Density-matrix bounds for 1,2,4-trioxolane (C₂H₄O₃) as its C1–H1 and C2–H4 bonds stretch, (4e, 4o)

The model geometry is C2, with these bond lengths in Å: C1–O1, C2–O1 1.41; C1–O3, C2–O2 1.40; O2–O3 1.42; C1–H1, C2–H4 1.09; C1–H2, C2–H3 1.10. Angles: C2–O1–C1 105°, O3–C1–O1 106°, H1–C1–O1 111°, H2–C1–O1 109°. Dihedrals: H1–C1–O1–C2 −130°, H2–C1–O1–C2 107°, C2–O1–C1–O3 about −14°. From there C1–H1 and C2–H4 are set to r = 0.9, 1.09, 1.3, 1.6, 1.9, 2.2 and 2.7 Å, the pieces moving rigidly. At each point H is the Coulomb Hamiltonian of 4 electrons in the 4 natural orbitals of a ¹A CASSCF/6-31G solution, with 18 inner orbitals (10 a, 8 b) kept full. This finite model is defined by its integrals in double precision, and its lower bounds say nothing about the continuum.

Orbitals at 1.09 Å (C2 labels; main atomic weights):
1 (a): σ(C1–H1, C2–H4); C 2p 45%, H1/H4 1s 41%
2 (b): σ(C1–H1, C2–H4); C 2p 45%, H1/H4 1s 42%
3 (a): σ*(C1–H1, C2–H4); H1/H4 1s 55%, C 2p 26%
4 (b): σ*(C1–H1, C2–H4); H1/H4 1s 55%, C 2p 29%

E(r) is H's lowest singlet eigenvalue, in millihartree (mEh) from −302.368 hartree. The correlation energy will mean its depth below the restricted Hartree–Fock solution of H that is reached from Φ, the closed-shell determinant of these orbitals with most weight in that state. How do the lower bounds hold up along this path, and do MP2 or coupled cluster fall below them?

Energy bounds are rounded outwards (lower ones down, upper ones up), and MP2, CCSD and CCSD(T) energies towards E. The bounds' gaps, and the percentages that follow, come from the printed numbers, and are rounded up where marked ≤.

⟨H⟩ is linear in the one- and two-electron density matrices (the moments), so its minimum under conditions that every state obeys is a lower bound, here certified in interval arithmetic. The minimizing moments are called the optimum. With annihilators a, occupations n = a†a and their total N, ⟨B†B⟩ ≥ 0 for any linear combination B of monomials aa (D), a†a† (Q) or a†a (G). For aaa (T1) or a†aa (T2), the three-electron terms cancel in ⟨B†B + BB†⟩ ≥ 0. The moments are spin-invariant, and obey the sum rules ⟨X(N − 4)⟩ = ⟨XS_z⟩ = 0 for X = 1 or a†a.

Full CI gives the trial state Ψ (¹A), which is numerically exact, so the gaps below are the lower bounds' own slack.
r | natural occupations | weight of Φ | correlation energy | E ≤
0.9 Å | 1.99 1.99 0.01 0.01 | 0.99 | 23.8 | 36.962
1.09 Å | 1.98 1.98 0.02 0.02 | 0.98 | 33.7 | −33.560
1.3 Å | 1.96 1.96 0.04 0.04 | 0.96 | 47.3 | 1.040
1.6 Å | 1.91 1.91 0.09 0.09 | 0.91 | 73.6 | 93.877
1.9 Å | 1.82 1.81 0.19 0.18 | 0.82 | 111 | 174.639
2.2 Å | 1.67 1.65 0.35 0.32 | 0.69 | 163 | 228.775
2.7 Å | 1.40 1.36 0.64 0.60 | 0.48 | 263 | 269.950

Lower bounds, with each gap as a share of the correlation energy:
r | DQ | DQG | DQG+T1 | DQG+T1+T2
0.9 Å | 30.23 (28%) | 36.960 (≤ 0.0085%) | 36.961 (≤ 0.0043%) | 36.961 (≤ 0.0043%)
1.09 Å | −41.63 (24%) | −33.563 (0.0089%) | −33.562 (≤ 0.0060%) | −33.561 (≤ 0.0030%)
1.3 Å | −8.17 (19%) | 1.034 (0.013%) | 1.038 (≤ 0.0043%) | 1.039 (≤ 0.0022%)
1.6 Å | 75.87 (24%) | 93.853 (0.033%) | 93.875 (≤ 0.0028%) | 93.876 (≤ 0.0014%)
1.9 Å | 10.7 (148%) | 174.573 (0.059%) | 174.636 (0.0027%) | 174.638 (≤ 0.00091%)
2.2 Å | 1 (140%) | 228.654 (0.074%) | 228.772 (0.0018%) | 228.774 (≤ 0.00062%)
2.7 Å | 27 (92%) | 269.764 (0.071%) | 269.948 (≤ 0.00077%) | 269.949 (≤ 0.00039%)
mean seconds | 0.03 | 0.07 | 0.09 | 0.2

Next is the DQG optimum, uncertified. An eigenvalue is the least value of a condition's mean square over B with coefficients of norm 1 (– if above −10⁻⁵). Points where its gap is at most 0.002 mEh are left out.
r | DQG gap | largest difference from Ψ's occupations | T1 eigenvalue | T2 eigenvalue | gap closed by T1
1.09 Å | 0.003 | < 0.0001 | −0.00003 | −0.00004 | 33%
1.3 Å | 0.006 | < 0.0001 | −0.00010 | −0.00013 | 67%
1.6 Å | 0.024 | 0.0002 | −0.00043 | −0.00059 | 92%
1.9 Å | 0.066 | 0.0007 | −0.0015 | −0.0020 | 95%
2.2 Å | 0.121 | 0.0022 | −0.0039 | −0.0069 | 98%
2.7 Å | 0.186 | 0.0036 | −0.013 | −0.025 | 99%

At 2.7 Å, where the DQG gap is largest in mEh, Ψ has the leading weights |2200⟩ 0.477, |1111⟩ 0.214, |0022⟩ 0.094 (digits are occupations of that point's natural orbitals, in order). The DQG optimum violates T1, for example on orbitals 1, 2 [σ(C1–H1, C2–H4)] and 3, 4 [σ*(C1–H1, C2–H4)]. Take B₁ = a₄↑a₁↓a₁↑, B₂ = a₄↑a₂↓a₂↑ and B₃ = a₄↑a₃↑a₁↓ (braces are anticommutators).
rounded mean of | Ψ | DQG
{B₁†, B₁} = n₁↑n₁↓n₄↑ + (1−n₁↑)(1−n₁↓)(1−n₄↑) = 1 − n₁↑ − n₁↓ − n₄↑ + n₁↑n₁↓ + n₁↑n₄↑ + n₁↓n₄↑ | 0.109 | 0.092
{B₂†, B₂} = n₂↑n₂↓n₄↑ + (1−n₂↑)(1−n₂↓)(1−n₄↑) | 0.105 | 0.082
{B₃†, B₃} = n₁↓n₃↑n₄↑ + (1−n₁↓)(1−n₃↑)(1−n₄↑) | 0.000 | 0.000
{B₁†, B₂} = [n₄↑ + (1−n₄↑)]a†₁↑a†₁↓a₂↓a₂↑ = a†₁↑a†₁↓a₂↓a₂↑ | 0.106 | 0.086
{B₁†, B₃} = −[n₁↓n₄↑ − (1−n₁↓)(1−n₄↑)]a†₁↑a₃↑ = (1 − n₁↓ − n₄↑)a†₁↑a₃↑ | 0.006 | 0.005
{B₂†, B₃} = [n₄↑ + (1−n₄↑)]a†₂↑a†₂↓a₃↑a₁↓ = a†₂↑a†₂↓a₃↑a₁↓ | 0.006 | −0.006
For B = B₁ − B₂ − B₃, the last column gives ⟨B†B + BB†⟩ = 0.092 + 0.082 + 0.000 − 2×0.086 − 2×0.005 − 2×0.006 = −0.020, against 0.002 in Ψ. Alone, this 3×3 block gives E ≥ 269.807, closing 23% of the gap.

MP2, CCSD (iterated from the CISD amplitudes) and CCSD(T) are floating-point values for the same H, on the restricted Hartree–Fock solution that Φ relaxes to. A – means that the method was not run, the reference being too poor, or did not converge. A ? means that the printed bounds do not decide. Unmarked values lie above E.
r | HOMO–LUMO gap (hartree) | MP2 | CCSD | CCSD(T)
0.9 Å | 1.83 | 43.8 | 36.961 ? | 36.961 ?
1.09 Å | 1.37 | −22.2 | −33.561 ? | −33.561 ?
1.3 Å | 1.02 | 19.3 | 1.040 ? | 1.040 ?
1.6 Å | 0.71 | 127.0 | 93.888 | 93.884
1.9 Å | 0.52 | 230.0 | 174.700 | 174.671
2.2 Å | 0.40 | 313.3 | 228.98 | 228.838
2.7 Å | 0.27 | 401.7 | – | –
None of the values shown falls below a lower bound.

One point's lower bound and another's upper bound enclose E(2.7 Å) − E(1.09 Å), which the trial energies put at 303.51.
conditions | at least | at most | width over that
DQG | 269.764 − (−33.560) = 303.324 | 269.950 − (−33.563) = 303.513 | 0.062%
DQG+T1 | 269.948 − (−33.560) = 303.508 | 269.950 − (−33.562) = 303.512 | 0.0013%
DQG+T1+T2 | 269.949 − (−33.560) = 303.509 | 269.950 − (−33.561) = 303.511 | 0.00066%
DQ proves that 1.09 Å is the lowest of these points in this orbital space.